Raising a lower bound with cutting planes, one fixed square at a time: 8 electrons in 6 orbitals of CrClH₃²⁻

CrClH₃²⁻, tetrahedral at the metal. Bond lengths in Å: Cr–H4 1.65. We keep 8 electrons in 6 localized RHF/def2-SVP orbitals, and freeze the other 38. Filled in the mean field: 1 = p(Cl), 2 = σ(Cr–H4), 3 = d(Cr), 4 = d′(Cr). Empty: 5 = d′′(Cr), 6 = d′′′(Cr).

Let a_p and b_p remove an up and a down electron from orbital p, and E_pq = a_p†a_q + b_p†b_q. Then H = Σ h_pq E_pq + ½ Σ (pq|rs) (E_pq E_rs − δ_qr E_ps) is defined by these rounded integrals, with h_pq = h_qp and (pq|rs) = (qp|rs) = (rs|pq). Any others are set to zero. That can drop small repulsion integrals. With that and the rounding, this H is only a model of the active space. Energies are in millihartree.
h11 = −1948, h22 = −2148, h33 = −3246, h44 = −3247, h55 = −2979, h66 = −3128, h12 = 27, h13 = 7, h15 = −252, h16 = 4, h23 = −10, h25 = −112, h26 = 299, h35 = −15, h36 = −26, h56 = −5
(11|11) = 505, (11|22) = 173, (11|33) = 255, (11|44) = 255, (11|55) = 268, (11|66) = 250, (22|22) = 534, (22|33) = 320, (22|44) = 320, (22|55) = 304, (22|66) = 332, (33|33) = 761, (33|44) = 694, (33|55) = 652, (33|66) = 687, (44|44) = 761, (44|55) = 652, (44|66) = 703, (55|55) = 643, (55|66) = 628, (66|66) = 726
(13|13) = 2, (14|14) = 2, (15|15) = 19, (16|16) = 2, (23|23) = 5, (24|24) = 5, (25|25) = 6, (26|26) = 27, (34|34) = 33, (35|35) = 22, (36|36) = 28, (45|45) = 22, (46|46) = 20, (56|56) = 24
(11|15) = −33, (11|23) = 4, (11|25) = 4, (11|26) = −13, (11|36) = 7, (22|13) = −4, (22|15) = 20, (22|25) = 22, (22|26) = 31, (22|35) = 9, (22|36) = 4, (22|56) = 2, (33|12) = −3, (33|13) = −2, (33|15) = 63, (33|16) = −2, (33|23) = 3, (33|25) = 23, (33|26) = −77, (33|36) = 2, (33|56) = −11, (44|12) = −3, (44|13) = 2, (44|15) = 63, (44|16) = 2, (44|23) = −3, (44|25) = 18, (44|26) = −79, (44|36) = 2, (44|56) = 11, (55|12) = −2, (55|15) = 59, (55|23) = −3, (55|25) = 16, (55|26) = −68, (55|36) = 13, (66|12) = −2, (66|13) = 2, (66|15) = 59, (66|16) = 2, (66|25) = 22, (66|26) = −82, (66|35) = 8, (66|36) = 2
(13|35) = 3, (14|34) = 2, (14|45) = 3, (15|25) = 2, (15|26) = −8, (15|36) = 2, (16|56) = 3, (23|25) = 2, (23|36) = −5, (24|34) = −3, (24|45) = 2, (24|46) = −4, (25|56) = −4, (26|35) = −2, (26|56) = 2, (35|36) = 6, (35|56) = −4, (36|56) = −3, (45|46) = −6

E₀ is the lowest energy of this finite-basis H for 8 electrons with total spin 0. ⟨H⟩ is linear in the moments γ_pq = ⟨E_pq⟩ and Γ(pq|rs) = ⟨E_pq E_rs⟩ − δ_qr γ_ps, the spin-free one- and two-electron reduced density matrices (RDMs). As H is real, we can take the state to be real, with γ_pq = γ_qp and Γ(pq|rs) = Γ(rs|pq) = Γ(qp|sr). Minimizing ⟨H⟩ over all values of the moments that meet a chosen set of necessary conditions is a semidefinite program, and gives a lower bound (the variational 2-RDM method, or bootstrap).

Our operators are the excitations E_pq, the triplet excitations M_pq = √6 b_p†a_q, the singlet pairs S_pq = b_q a_p + b_p a_q, the triplet pairs T_pq = √6 a_q a_p, the hole pairs S† and T†, and c_p = √2 a_p and c†. The square roots only clear fractions. Averaging a state over all directions of its spin leaves γ and Γ unchanged, so we always do so, for trial states too. Then γ and Γ determine the averages of our operators' products, through ⟨a_p†a_q⟩ = γ_pq/2, ⟨a_p†b_r†b_s a_q⟩ = [2Γ(pq|rs) + Γ(ps|rq)]/6 and ⟨a_p†a_r†a_s a_q⟩ = [Γ(pq|rs) − Γ(ps|rq)]/6, and the same with a and b exchanged.

The N-representability conditions that we impose are:
- Sum rules, two for the number of electrons and one for the total spin: Σ γ_pp = 8, Σ_r Γ(pq|rr) = 7γ_pq and Σ_r Γ(pr|rq) = −2γ_pq.
- The square O†O has ⟨O†O⟩ ≥ 0 for every real combination O of the operators in a chosen basis, so that their moment matrix ⟨A†B⟩ is positive semidefinite. It has a block for each type of operator, and the constant 1 counts as type E. Complete blocks give the P (S, T), Q (S†, T†) and G (E, M) conditions.

For a cubic operator O, the three-body terms cancel in the anticommutator {O†, O} = O†O + OO†, which we take as its square. So ⟨{O†, O}⟩ ≥ 0 is one more condition on the same moments (Erdahl). Cubic operators in the basis get blocks of their own, with entries ⟨{A†, B}⟩. The blocks Ec and Ma hold the products E_pq c_r (spin 1/2) and M_pq a_r (spin 3/2), and if complete they give the T2 condition. Sc and Ta hold S_pq c_r (spin 1/2) and T_pq a_r (spin 3/2), and give T1. Not all are independent, as S_pq c_r + S_qr c_p + S_rp c_q = 0.

This H is small enough to diagonalize, so we do that first. To make a trial state, we take the main kets of the exact lowest state, and optimize and round their amplitudes. This trial state, which we don't normalize, gives an upper bound. In its kets, pq creates the singlet pair a_p†b_q† + a_q†b_p†, and pp creates a_p†b_p†.
ψ = 500|11 22 33 44⟩ − 45|11 22 44 66⟩ − 43|11 22 33 66⟩ − 39|11 22 33 55⟩ − 38|11 22 44 55⟩ + 11|11 22 55 66⟩ − 10|11 22 36 44⟩ − 9|11 33 44 66⟩ + 6|11 22 33 56⟩ − 6|11 22 35 44⟩ + 5|11 22 36 55⟩ − 5|11 22 44 56⟩ − 5|22 33 44 55⟩ + 4|11 22 35 66⟩ − 3|11 26 33 44⟩ + 3|15 26 33 44⟩ − 3|16 22 33 44⟩ + 2|11 25 33 44⟩ + 2|11 26 33 55⟩ + 2|11 26 35 44⟩ − 2|11 33 44 55⟩ − 2|15 22 36 44⟩ + |11 26 44 55⟩ + |15 33 44 66⟩
Its energy is U ≈ −10652.037, and its correlation energy, counted from its first ket, is 9.0. The orbitals hold 2.00, 2.00, 1.97, 1.97, 0.03 and 0.03 electrons. By the gap we mean U minus the lower bound, and by a gain or loss a rise or fall of the lower bound. We also use E₀ to judge our progress and decide when to stop.

We start with every linear and quadratic operator in the basis. The bound is then −10654.892.

Instead of enlarging the basis, we now add cutting planes: single conditions ⟨{O†, O}⟩ ≥ 0, in which O has up to 5 terms with fixed coefficients. The most violated cut on a few operators is the lowest eigenvector of their moment matrix at the minimizer. We also try 1 − θ times that matrix plus θ times the trial state's, which favours an O that nearly annihilates ψ. The eigenvectors are scaled and rounded to integers.

If the square averages to −v at the minimizer and to s in ψ, then moving the minimizer a fraction v/(v + s) of the way to ψ satisfies the cut. So its gain has the ceiling gap × v/(v + s). At each step we search the cubic operators for small sets that give a violated cut, and shortlist up to ten by cheap estimates that use ψ. We make their cuts for θ = 0, 0.5, 0.8 and 0.95, and discard any that the minimizer satisfies. We try the rest by solving again, and keep the best. Those that we show or work through are picked afterwards: the winner, and a random sample that favours cuts from the same set. Choices are made before rounding, and ties or very near ties are broken arbitrarily. Gains, losses and computed bounds follow from the rounded gaps, so a very small gain or loss shows as zero. Moments, matrix entries, weights and other diagnostics are each rounded from unrounded values, so they can disagree in the last digits, or show as zero when small. Numbers are computed in floating point unless they are called proved. Proved bounds are rounded outwards, and the windows between them come from the printed numbers, as do percentages. By the minimizer we mean the optimal moments, taken near their analytic centre if they aren't unique.

The dual solution is a certificate: it writes ⟨H⟩ as the bound plus nonnegative terms, such as weighted squares. A term's slack is its value in ψ, so the slacks add up to the gap and show where the bound, or ψ, falls short. In a tight certificate, an operator's square can therefore have a large weight only if the operator nearly annihilates ψ. A certificate's split into squares isn't unique, so squares that we quote in different places can come from different splits.

Step 1. The gap is 2.855. We try 25 cuts, and show 7.
The minimizer has Γ(45|46) = 0.18 (0.02 in ψ; coefficient −12 in ⟨H⟩, counting every term with this moment). For A = M54a5, B = M54a6, C = M64a6 and D = M45a6,
⟨{A†, A}⟩ = 3γ55 − Γ(44|55) − 2Γ(45|54) − 3Γ(55|55) = 0.00
⟨{A†, B}⟩ = Γ(44|56) − Γ(45|64) − 3Γ(55|56) = 0.00, ⟨{B†, B}⟩ = 3γ55 − 2Γ(44|55) + Γ(44|66) − Γ(45|54) − Γ(46|64) − 2Γ(55|66) − Γ(56|65) = 0.003
⟨{A†, C}⟩ = −Γ(55|66) − 2Γ(56|65) = 0.000, ⟨{B†, C}⟩ = 3γ56 − 2Γ(44|56) − Γ(45|64) − 3Γ(56|66) = 0.00, ⟨{C†, C}⟩ = 3γ66 − Γ(44|66) − 2Γ(46|64) − 3Γ(66|66) = 0.00
⟨{A†, D}⟩ = 3Γ(45|46) = 0.545, ⟨{B†, D}⟩ = −3Γ(45|45) = 0.64, ⟨{C†, D}⟩ = −3Γ(45|46) = −0.55, ⟨{D†, D}⟩ = 3γ44 − 2Γ(44|55) − 2Γ(44|66) − Γ(45|54) − Γ(46|64) + Γ(55|66) − Γ(56|65) = 5.99
In ψ, these entries are 0.004; 0.012, 0.09; −0.001, −0.01, 0.006; 0.07, 0.47, −0.07, 5.83.
θ | O | ⟨{O†, O}⟩ | in ψ | ceiling | gain
0 | 3A + 3B − 3C − D | −4.4 | 3.5 | 1.59 | 0.879
0.5 | 4A + 4B − 4C − D | −7.8 | 3.3 | 2.01 | 1.265
0.8 | 11A − 9C + 3B − D | −20 | 3.5 | 2.43 | 1.327
0.8 | 9 M53a5 − 8 M63a6 + 5 M63a5 + M35a6 | −17 | 2.9 | 2.44 | 1.282
0 | 5 M54a6 − 4 M64a6 − M45a6 | −4.7 | 3.3 | 1.68 | 0.738
0.95 | 40 S56c4 − 19 S55c4 + 17 S66c4 + S33c4 | −52 | 3.4 | 2.68 | 0.328
0.5 | 6 S66c4 + 4 S56c4 + S33c4 | −8.5 | 3.4 | 2.04 | 1.004
We keep the square of 11 M54a5 − 9 M64a6 + 3 M54a6 − M45a6. Since M54a6 takes an electron from the nearly empty d′′′(Cr), and its adjoint takes an electron from the nearly empty d′′(Cr), both nearly annihilate ψ, and its square averages to only 0.088 there.

Step 2. The gap is 1.528. We try 16 cuts, and show 8.
Terms with most slack, taking at most one from each block: the square of E36 + 0.56 E35 + 0.54 E15 + 0.9 + … with weight 13 has 0.57; the square of M54a5 − 0.82 M64a6 + 0.27 M54a6 − 0.09 M45a6 with weight 10 has 0.29.
The minimizer has Γ(55|66) = 0.09 (0.00 in ψ) and Γ(35|36) = −0.12 (−0.02 in ψ; coefficient 12 in ⟨H⟩). For A = M63a5, B = M53a5, C = M63a6 and D = M35a6,
⟨{A†, A}⟩ = 3γ66 + Γ(33|55) − 2Γ(33|66) − Γ(35|53) − Γ(36|63) − 2Γ(55|66) − Γ(56|65) = 0.018
⟨{A†, B}⟩ = 3γ56 − 2Γ(33|56) − Γ(35|63) − 3Γ(55|56) = −0.003, ⟨{B†, B}⟩ = 3γ55 − Γ(33|55) − 2Γ(35|53) − 3Γ(55|55) = 0.0115
⟨{A†, C}⟩ = Γ(33|56) − Γ(35|63) − 3Γ(56|66) = 0.002, ⟨{B†, C}⟩ = −Γ(55|66) − 2Γ(56|65) = −0.01817, ⟨{C†, C}⟩ = 3γ66 − Γ(33|66) − 2Γ(36|63) − 3Γ(66|66) = 0.0190
⟨{A†, D}⟩ = 3Γ(36|36) = −0.63, ⟨{B†, D}⟩ = 3Γ(35|36) = −0.35, ⟨{C†, D}⟩ = −3Γ(35|36) = 0.35, ⟨{D†, D}⟩ = 3γ33 − 2Γ(33|55) − 2Γ(33|66) − Γ(35|53) − Γ(36|63) + Γ(55|66) − Γ(56|65) = 5.88
In ψ, these entries are 0.084; 0.0107, 0.0021; −0.011, −0.0014, 0.0026; −0.534, −0.06, 0.06, 5.82.
θ | O | ⟨{O†, O}⟩ | in ψ | ceiling | gain
0 | 6A + 3B − 3C + D | −4.8 | 2.6 | 0.99 | 0.311
0.5 | 6A + 4B − 3C + D | −5.4 | 2.6 | 1.03 | 0.344
0.8 | 40B + 24C + 3A + D | −15 | 4.6 | 1.17 | 0.044
0.95 | 4B + 3C | −0.081 | 0.023 | 1.19 | 0.020
0 | 8 M34a6 + 5 M34a5 + M53a4 + M63a4 | −10 | 6.1 | 0.95 | 0.307
0.8 | 22 M53a5 + 4 M63a5 + M35a6 | −9.3 | 3.2 | 1.14 | 0.066
0.5 | 7 S66c4 + 6 S56c4 + S33c4 | −7.8 | 3.6 | 1.05 | 0.320
0 | 8 S33c5 − 5 S33c6 − S55c6 + S66c5 | −13 | 8.3 | 0.93 | 0.297
We keep the square of 6 M63a5 + 4 M53a5 − 3 M63a6 + M35a6. To see why M63a5 and M35a6 go together, note that (M63a5)†|11 22 44 66⟩ = (M35a6)†|11 22 33 44⟩. These kets have amplitudes −45 and 500 in ψ, so they cancel in the adjoint of M63a5 + 0.09 M35a6. Its square averages to 0.035 in ψ, against 0.084 for M63a5 alone.

Step 3. The gap is 1.184. We try 24 cuts, and show 6.
Slack in each block or other part of the certificate, leaving out any that rounds to zero: E 0.36, M 0.08, S 0.07, S† 0.09, T† 0.05, cuts 0.53.
The minimizer has Γ(55|66) = 0.05 (0.00 in ψ) and Γ(36|65) = 0.012 (0.002 in ψ; coefficient −6 in ⟨H⟩). For A = M53a5, B = M65a6, C = M63a5 and D = M35a6,
⟨{A†, A}⟩ = 3γ55 − Γ(33|55) − 2Γ(35|53) − 3Γ(55|55) = 0.0022
⟨{A†, B}⟩ = Γ(35|66) + 2Γ(36|65) = 0.0104, ⟨{B†, B}⟩ = 3γ66 − Γ(55|66) − 2Γ(56|65) − 3Γ(66|66) = 0.005
⟨{A†, C}⟩ = 3γ56 − 2Γ(33|56) − Γ(35|63) − 3Γ(55|56) = 0.008, ⟨{B†, C}⟩ = Γ(35|56) − Γ(36|55) + 3Γ(36|66) = 0.028, ⟨{C†, C}⟩ = 3γ66 + Γ(33|55) − 2Γ(33|66) − Γ(35|53) − Γ(36|63) − 2Γ(55|66) − Γ(56|65) = 0.061
⟨{A†, D}⟩ = 3Γ(35|36) = −0.20, ⟨{B†, D}⟩ = 3γ36 − Γ(35|56) − 2Γ(36|55) − 3Γ(36|66) = −0.11, ⟨{C†, D}⟩ = 3Γ(36|36) = −0.515, ⟨{D†, D}⟩ = 3γ33 − 2Γ(33|55) − 2Γ(33|66) − Γ(35|53) − Γ(36|63) + Γ(55|66) − Γ(56|65) = 5.84
In ψ, these entries are 0.0021; 0.0020, 0.0042; 0.0107, 0.0151, 0.0836; −0.06, −0.118, −0.534, 5.82.
θ | O | ⟨{O†, O}⟩ | in ψ | ceiling | gain
0 | 10A − 10B + 8C + D | −4.9 | 3.3 | 0.71 | 0.159
0.5 | 19B − 17A − 8C − D | −12 | 4.2 | 0.88 | 0.114
0.8 | 8B − 7A − C | −1.0 | 0.14 | 1.04 | 0.034
0.95 | 3A − 2B | −0.085 | 0.012 | 1.04 | 0.017
0.5 | 12 M34a5 + 11 M43a5 + 3 M34a6 + M63a4 | −7.1 | 3.0 | 0.83 | 0.088
0.95 | 20 S44c5 − 19 S33c5 − 4 S44c6 − 2 S66c3 | −0.030 | 1.7 | 0.021 | 0.000
We keep the square of 10 M53a5 − 10 M65a6 + 8 M63a5 + M35a6. Since M63a5 takes an electron from the nearly empty d′′(Cr), and its adjoint puts an electron into the nearly full d(Cr), both nearly annihilate ψ, and its square averages to only 0.084 there.

Step 4. The gap is 1.025. We try 18 cuts, and show 6.
Terms with most slack: the square of M54a5 − 0.82 M64a6 + 0.27 M54a6 − 0.09 M45a6 with weight 8.1 has 0.23; the square of M53a5 − M65a6 + 0.8 M63a5 + 0.1 M35a6 with weight 5.6 has 0.19; the square of E35 + 0.91 E36 + 0.64 E15 − 1.17 + … with weight 6.5 has 0.17.
The minimizer has γ55 = 0.039 (0.026 in ψ) and γ66 = 0.046 (0.034 in ψ). For A = S55c4 and B = S66c4,
⟨{A†, A}⟩ = 8 − 4γ44 − 8γ55 + 4Γ(44|55) + 4Γ(55|55) = 0.078
⟨{A†, B}⟩ = 4Γ(56|56) = 0.082, ⟨{B†, B}⟩ = 8 − 4γ44 − 8γ66 + 4Γ(44|66) + 4Γ(66|66) = 0.069
In ψ, these entries are 0.1032; 0.10572, 0.11267.
θ | O | ⟨{O†, O}⟩ | in ψ | ceiling | gain
0 | A − B | −0.017 | 0.0044 | 0.81 | 0.017
0 | 8 M63a5 + 7 M33a6 + 6 M53a5 − 6 M63a6 + M35a6 | −4.4 | 3.3 | 0.59 | 0.113
0 | 9 M63a5 + 8 M33a6 − 7 M63a6 + M35a6 | −3.7 | 3.3 | 0.54 | 0.071
0 | 9 M34a6 + 9 M64a5 + 8 M54a6 + 6 M34a5 + M63a4 | −4.9 | 6.0 | 0.46 | 0.071
0.8 | 20 S56c4 − 11 S35c4 + S66c4 | −1.0 | 0.83 | 0.56 | 0.002
0.95 | 7 S55c3 − 7 S66c3 − S33c5 + S33c6 | −0.46 | 0.27 | 0.65 | 0.008
We keep the square of 8 M63a5 + 7 M33a6 + 6 M53a5 − 6 M63a6 + M35a6.

Step 5. The gap is 0.912. We try 24 cuts, and show 7.
The minimizer has γ44 = 1.962 (1.972 in ψ). For A = M34a5, B = M33a4 and C = M43a5,
⟨{A†, A}⟩ = 3γ33 − 2Γ(33|44) − 2Γ(33|55) − Γ(34|43) − Γ(35|53) + Γ(44|55) − Γ(45|54) = 0.0477
⟨{A†, B}⟩ = 3Γ(33|35) + Γ(34|45) − Γ(35|44) = −0.0244, ⟨{B†, B}⟩ = 3γ33 − 3Γ(33|33) − Γ(33|44) − 2Γ(34|43) = 0.0167
⟨{A†, C}⟩ = −3Γ(34|34) = −0.0653, ⟨{B†, C}⟩ = −3Γ(34|54) = 0.010, ⟨{C†, C}⟩ = 3γ44 − 2Γ(33|44) + Γ(33|55) − Γ(34|43) − Γ(35|53) − 2Γ(44|55) − Γ(45|54) = 0.0856
In ψ, these entries are 0.0782; −0.01127, 0.0045; −0.07826, 0.00785, 0.0872.
θ | O | ⟨{O†, O}⟩ | in ψ | ceiling | gain
0 | 3A + 2B + 2C | −0.16 | 0.059 | 0.67 | 0.014
0.5 | 4A + 3B + 3C | −0.29 | 0.069 | 0.74 | 0.014
0.8 | 4B + 4A + 3C | −0.31 | 0.058 | 0.77 | 0.011
0.95 | 5B + 4A + 3C | −0.29 | 0.055 | 0.77 | 0.007
0 | 16 M34a5 + 12 M43a5 + 4 M54a6 + M63a4 | −5.6 | 4.4 | 0.51 | 0.021
0.5 | 35 S56c4 − 29 S36c4 − 13 S35c4 + 11 S55c4 + S33c4 | −24 | 12 | 0.61 | 0.038
0 | 17 S36c4 − 15 S56c4 − 12 S55c4 − S33c4 | −7.5 | 9.5 | 0.40 | 0.017
We keep the square of 35 S56c4 − 29 S36c4 − 13 S35c4 + 11 S55c4 + S33c4. Note that S55c4|11 22 44 55⟩ = S33c4|11 22 33 44⟩. These kets have amplitudes −38 and 500 in ψ, so they cancel in S55c4 + 0.076 S33c4. Its square averages to 0.056 in ψ, against 0.10 for S55c4 alone.

Step 6. The gap is 0.874. We try 24 cuts, and show 8.
Slack by part: E 0.10, M 0.11, S 0.06, S† 0.08, T† 0.04, cuts 0.48.
The minimizer has γ44 = 1.957 (1.972 in ψ) and γ33 = 1.961 (1.970 in ψ). For A = M34a5, B = M43a5, C = M54a6 and D = M63a4,
⟨{A†, A}⟩ = 3γ33 − 2Γ(33|44) − 2Γ(33|55) − Γ(34|43) − Γ(35|53) + Γ(44|55) − Γ(45|54) = 0.051
⟨{A†, B}⟩ = −3Γ(34|34) = −0.0602, ⟨{B†, B}⟩ = 3γ44 − 2Γ(33|44) + Γ(33|55) − Γ(34|43) − Γ(35|53) − 2Γ(44|55) − Γ(45|54) = 0.067
⟨{A†, C}⟩ = −3Γ(35|65) = −0.021, ⟨{B†, C}⟩ = 0, ⟨{C†, C}⟩ = 3γ55 − 2Γ(44|55) + Γ(44|66) − Γ(45|54) − Γ(46|64) − 2Γ(55|66) − Γ(56|65) = 0.07
⟨{A†, D}⟩ = 3Γ(35|36) = −0.145, ⟨{B†, D}⟩ = −3Γ(45|46) = −0.22, ⟨{C†, D}⟩ = 3Γ(36|56) = 0.02, ⟨{D†, D}⟩ = 3γ66 + Γ(33|44) − 2Γ(33|66) − Γ(34|43) − Γ(36|63) − 2Γ(44|66) − Γ(46|64) = 5.84
In ψ, these entries are 0.07824; −0.07826, 0.0872; −0.0139, 0, 0.088; −0.06, −0.0727, 0.01, 5.83.
θ | O | ⟨{O†, O}⟩ | in ψ | ceiling | gain
0 | 14A + 12B + 3C + D | −5.1 | 3.7 | 0.51 | 0.014
0.5 | 20A + 18B + 4C + D | −11 | 3.3 | 0.67 | 0.019
0.8 | 27A + 25B + 5C + D | −19 | 3.4 | 0.74 | 0.018
0.95 | 34A + 32B + 6C + D | −27 | 4.2 | 0.76 | 0.015
0.8 | 3 M65a6 − 2 M33a6 − M63a5 | −0.067 | 0.019 | 0.68 | 0.005
0 | 20 M65a6 − 14 M63a5 − M35a6 | −5.0 | 5.2 | 0.43 | 0.010
0 | 13 S66c4 + 10 S46c3 − 9 S35c4 − 9 S36c4 + S33c4 | −7.0 | 6.2 | 0.46 | 0.015
0 | 13 S66c4 − 12 S35c4 − 9 S36c4 + S33c4 | −5.0 | 6.0 | 0.40 | 0.013
We keep the square of 20 M34a5 + 18 M43a5 + 4 M54a6 + M63a4.

Step 7. The gap is 0.855. We try 18 cuts, and show 5.
The minimizer has γ44 = 1.959 (1.972 in ψ). For A = M43a4 and B = M44a5,
⟨{A†, A}⟩ = 3γ44 − Γ(33|44) − 2Γ(34|43) − 3Γ(44|44) = 0.0022
⟨{A†, B}⟩ = 2Γ(34|45) + Γ(35|44) = 0.003995, ⟨{B†, B}⟩ = 3γ44 − 3Γ(44|44) − Γ(44|55) − 2Γ(45|54) = −0.00025
In ψ, these entries are 0; 0, 0.
θ | O | ⟨{O†, O}⟩ | in ψ | ceiling | gain
0 | A − B | −0.0060 | 0 | 0.86 | 0.001
0 | 18 M33a4 + 12 M34a6 + 9 M34a5 + 7 M43a6 + M53a4 | −4.4 | 5.6 | 0.38 | 0.017
0.8 | 3 M33a6 − 2 M33a5 + M63a5 − M65a6 | −0.024 | 0.0089 | 0.62 | 0.001
0.5 | 19 S36c5 − 14 S56c3 + 8 S33c5 + 4 S66c3 + S44c3 | −5.7 | 4.8 | 0.46 | 0.007
0.8 | 3 S35c4 + 2 S36c4 − S66c4 | −0.037 | 0.031 | 0.47 | 0.004
We keep the square of 18 M33a4 + 12 M34a6 + 9 M34a5 + 7 M43a6 + M53a4. Note that M34a5|11 22 44 55⟩ = M53a4|11 22 33 44⟩. These kets have amplitudes −38 and 500 in ψ, so they cancel in M34a5 + 0.076 M53a4. Its square averages to 0.043 in ψ, against 0.078 for M34a5 alone.

Step 8. The gap is 0.838. We try 16 cuts, and show 6.
The minimizer has γ44 = 1.959 (1.972 in ψ). For A = M43a4 and B = M44a5,
⟨{A†, A}⟩ = 3γ44 − Γ(33|44) − 2Γ(34|43) − 3Γ(44|44) = 0.002
⟨{A†, B}⟩ = 2Γ(34|45) + Γ(35|44) = 0.0063, ⟨{B†, B}⟩ = 3γ44 − 3Γ(44|44) − Γ(44|55) − 2Γ(45|54) = 0.000
In ψ, these entries are 0; 0, 0.
θ | O | ⟨{O†, O}⟩ | in ψ | ceiling | gain
0 | A − B | −0.011 | 0 | 0.84 | 0.005
0 | 13 M63a5 + 9 M33a6 − 9 M65a6 − 7 M55a6 + M35a6 | −4.4 | 4.1 | 0.43 | 0.009
0.8 | 8 M33a6 − 3 M65a6 + 2 M63a5 | −0.17 | 0.053 | 0.64 | 0.002
0.5 | 25 S66c4 − 20 S35c4 − 15 S55c4 − 11 S36c4 + S33c4 | −16 | 4.2 | 0.66 | 0.016
0.5 | 28 S35c4 + 21 S36c4 − 16 S66c4 − S33c4 | −11 | 8.1 | 0.48 | 0.009
0 | 5 S66c3 + 4 S36c5 − 4 S55c3 + 3 S33c5 − S44c6 | −0.56 | 0.52 | 0.43 | 0.011
We keep the square of 25 S66c4 − 20 S35c4 − 15 S55c4 − 11 S36c4 + S33c4.

Step 9. The gap is 0.822. We try 11 cuts, and show 5.
The minimizer has γ44 = 1.960 (1.972 in ψ) and Γ(34|45) = 0.030 (0.021 in ψ; coefficient 0 in ⟨H⟩). For A = M43a4 and B = M44a5,
⟨{A†, A}⟩ = 3γ44 − Γ(33|44) − 2Γ(34|43) − 3Γ(44|44) = 0.0009
⟨{A†, B}⟩ = 2Γ(34|45) + Γ(35|44) = 0.00355, ⟨{B†, B}⟩ = 3γ44 − 3Γ(44|44) − Γ(44|55) − 2Γ(45|54) = 0.00135
In ψ, these entries are 0; 0, 0.
θ | O | ⟨{O†, O}⟩ | in ψ | ceiling | gain
0 | A − B | −0.0049 | 0 | 0.82 | 0.001
0.5 | 39 M34a5 + 39 M43a5 − 6 M43a6 + 2 M63a4 − M53a4 | −3.5 | 21 | 0.117 | 0.000
0.5 | 28 M54a5 + 6 M34a5 + 4 M54a6 − M45a6 | −1.8 | 4.1 | 0.251 | 0.001
0 | 8 M54a5 + 6 M54a6 − 5 M64a6 + 4 M34a5 − M45a6 | −1.3 | 4.0 | 0.202 | 0.011
0 | 9 S56c3 − 8 S36c5 − 5 S55c3 − 4 S44c5 − S44c3 | −1.8 | 4.5 | 0.235 | 0.011
We keep the square of 9 S56c3 − 8 S36c5 − 5 S55c3 − 4 S44c5 − S44c3. Note that S55c3|11 22 33 55⟩ = S44c3|11 22 33 44⟩. These kets have amplitudes −39 and 500 in ψ, so they cancel in S55c3 + 0.078 S44c3. Its square averages to 0.065 in ψ, against 0.12 for S55c3 alone.

Step 10. The gap is 0.811. We try 10 cuts, and show 5.
The minimizer has γ44 = 1.962 (1.972 in ψ). For A = M43a4 and B = M44a5,
⟨{A†, A}⟩ = 3γ44 − Γ(33|44) − 2Γ(34|43) − 3Γ(44|44) = 0.00014
⟨{A†, B}⟩ = 2Γ(34|45) + Γ(35|44) = 0.0015, ⟨{B†, B}⟩ = 3γ44 − 3Γ(44|44) − Γ(44|55) − 2Γ(45|54) = 0.00042
In ψ, these entries are 0; 0, 0.
θ | O | ⟨{O†, O}⟩ | in ψ | ceiling | gain
0 | A − B | −0.0024 | 0 | 0.81 | 0.000
0 | 9 M34a5 + 7 M33a4 + 7 M43a5 + 6 M34a6 + M63a4 | −1.2 | 3.2 | 0.221 | 0.008
0 | 9 S33c6 + 9 S35c6 − 7 S44c6 − 6 S33c5 − S66c5 | −1.3 | 4.6 | 0.179 | 0.003
0 | 10 S56c3 − 9 S35c6 − 5 S55c3 − 4 S33c6 − S44c3 | −1.0 | 4.6 | 0.145 | 0.003
0 | 16 S56c3 − 5 S55c3 − 3 S33c6 − S44c3 | −0.54 | 4.8 | 0.082 | 0.005
We keep the square of 9 M34a5 + 7 M33a4 + 7 M43a5 + 6 M34a6 + M63a4. Note that M34a6|11 22 44 66⟩ = M63a4|11 22 33 44⟩. These kets have amplitudes −45 and 500 in ψ, so they cancel in M34a6 + 0.09 M63a4. Its square averages to 0.035 in ψ, against 0.084 for M34a6 alone.

Step 11. The gap is 0.803. We try 11 cuts, and show 6.
The minimizer has γ66 = 0.040 (0.034 in ψ) and γ36 = −0.044 (−0.036 in ψ; coefficient −52 in ⟨H⟩). For A = S56c4, B = S36c4, C = S66c4 and D = S33c4,
⟨{A†, A}⟩ = 4 − 2γ44 − 2γ55 − 2γ66 + Γ(44|55) + Γ(44|66) + 2Γ(55|66) + 2Γ(56|65) = 0.0050
⟨{A†, B}⟩ = −2γ35 + Γ(35|44) + 2Γ(35|66) + 2Γ(36|65) = 0.00405, ⟨{B†, B}⟩ = 4 − 2γ33 − 2γ44 − 2γ66 + Γ(33|44) + 2Γ(33|66) + 2Γ(36|63) + Γ(44|66) = 0.0078
⟨{A†, C}⟩ = −4γ56 + 2Γ(44|56) + 4Γ(56|66) = 0.0107, ⟨{B†, C}⟩ = −4γ36 + 2Γ(36|44) + 4Γ(36|66) = 0.0262, ⟨{C†, C}⟩ = 8 − 4γ44 − 8γ66 + 4Γ(44|66) + 4Γ(66|66) = 0.085
⟨{A†, D}⟩ = 4Γ(35|36) = −0.185, ⟨{B†, D}⟩ = −4γ36 + 4Γ(33|36) + 2Γ(36|44) = −0.180, ⟨{C†, D}⟩ = 4Γ(36|36) = −0.693, ⟨{D†, D}⟩ = 8 − 8γ33 − 4γ44 + 4Γ(33|33) + 4Γ(33|44) = 7.79
In ψ, these entries are 0.0022; 0.00251, 0.00604; 0.01425, 0.0200, 0.1127; −0.080, −0.157, −0.712, 7.77.
θ | O | ⟨{O†, O}⟩ | in ψ | ceiling | gain
0 | 17A − 15B + 10C + D | −1.5 | 6.3 | 0.154 | 0.005
0.5 | 40A − 32B + 7C + D | −1.2 | 9.3 | 0.092 | 0.000
0.5 | 31 M64a6 + 7 M34a6 − 3 M54a5 + 2 M64a5 + M45a6 | −2.0 | 4.0 | 0.268 | 0.001
0 | 15 S66c4 + 12 S56c4 − 11 S36c4 − 6 S55c4 + S33c4 | −1.8 | 4.6 | 0.226 | 0.008
0 | 14 S56c3 − 13 S36c5 − 5 S33c5 − 5 S55c3 − S44c3 | −2.0 | 5.0 | 0.229 | 0.008
0.5 | 33 S36c5 − 26 S56c3 + 10 S33c5 + S44c3 | −4.5 | 5.3 | 0.37 | 0.001
We keep the square of 14 S56c3 − 13 S36c5 − 5 S33c5 − 5 S55c3 − S44c3.

Steps 12 to 16, showing only what we keep:
step | gap | θ | O | ⟨{O†, O}⟩ | in ψ | ceiling | gain
12 | 0.795 | 0 | 14 M54a5 + 6 M54a6 + 3 M34a5 + 2 M24a5 − M45a6 | −1.1 | 3.7 | 0.182 | 0.010
13 | 0.785 | 0 | 12 M33a4 + 11 M34a6 + 8 M43a6 − 4 M43a5 + M53a4 | −1.6 | 3.8 | 0.233 | 0.006
14 | 0.779 | 0 | 11 M64a6 − 9 M54a5 + 3 M34a6 + 3 M64a5 + M45a6 | −0.81 | 2.9 | 0.170 | 0.010
15 | 0.769 | 0 | 15 S66c4 − 10 S55c4 + 10 S56c4 + 5 S25c4 + S33c4 | −1.8 | 3.0 | 0.288 | 0.005
16 | 0.764 | 0 | 13 S35c4 − 12 S56c4 − 11 S66c4 + 10 S36c4 − S33c4 | −1.8 | 5.9 | 0.179 | 0.012

With 16 cuts, the bound is −10652.789 and the gap is 0.752. We stop here, because our limited search finds no candidate that gains much, though a wider one might. These are the cuts' weights in the final certificate, and what each is now worth:
step | gain when added | weight now | loss if removed now
1 | 1.327 | 0 | 0.000
2 | 0.344 | 0 | 0.000
3 | 0.159 | 0.002 | 0.000
4 | 0.113 | 0.001 | 0.000
5 | 0.038 | 0.0022 | 0.013
6 | 0.019 | 0.0015 | 0.002
7 | 0.017 | 0 | 0.000
8 | 0.016 | 0 | 0.000
9 | 0.011 | 0 | 0.000
10 | 0.008 | 0.029 | 0.019
11 | 0.008 | 0.0050 | 0.006
12 | 0.010 | 0.018 | 0.014
13 | 0.006 | 0.0079 | 0.008
14 | 0.010 | 0.031 | 0.019
15 | 0.005 | 0.012 | 0.015
16 | 0.012 | 0.013 | 0.012
Putting the cuts' terms into the basis instead (32 more operators), so that the solver can choose the coefficients, leaves a gap of 0.682.

For comparison, we can always take the most violated cut that we find, with θ = 0. To offset the factors √6, we divide the violations in blocks Ma and Ta by 1.5 before comparing them. That gives these cuts and gaps: 6 S44c6 + 5 S44c5 + S55c6 + S66c5 → 1.708; 13 S33c5 − 7 S33c6 + 2 S66c5 − S55c6 → 1.522; 6 S33c6 − 6 S44c6 − 4 S33c5 − S66c5 → 1.235; 7 S55c3 − 6 S56c3 + 4 S35c6 + 3 S33c6 + S44c3 → 1.148; 17 S36c5 − 16 S56c3 + 14 S33c5 + S44c3 + S66c5 → 1.108; 9 S33c6 + 8 S35c6 − 7 S44c6 − 6 S33c5 − S66c5 → 1.030; 8 S33c5 − 6 S35c6 − 6 S44c6 − 5 S44c5 − S55c6 → 0.953; 10 S33c6 − 7 S44c5 − 6 S44c6 + 3 S55c3 − S66c5 → 0.940; 9 S56c4 + 9 S66c4 − 8 S35c4 − 7 S36c4 + S33c4 → 0.905; 13 S56c3 − 6 S35c6 − 3 S55c3 − 2 S44c6 − S44c3 → 0.869. After as many cuts, the search above had 0.803.

Completing every cubic block would leave a gap of 0.253.

The sum-of-squares certificate for the conditions that we chose, rounded to rational numbers and verified in exact arithmetic, proves E₀ ≥ −10652.790.

With the trial state, we have proved −10652.790 ≤ E₀ ≤ −10652.037, a window of 0.753, or 8.4% of ψ's correlation energy. Our earlier diagonalization gave E₀ ≈ −10652.104, so the lower bound is off by 0.686 and the upper by 0.067.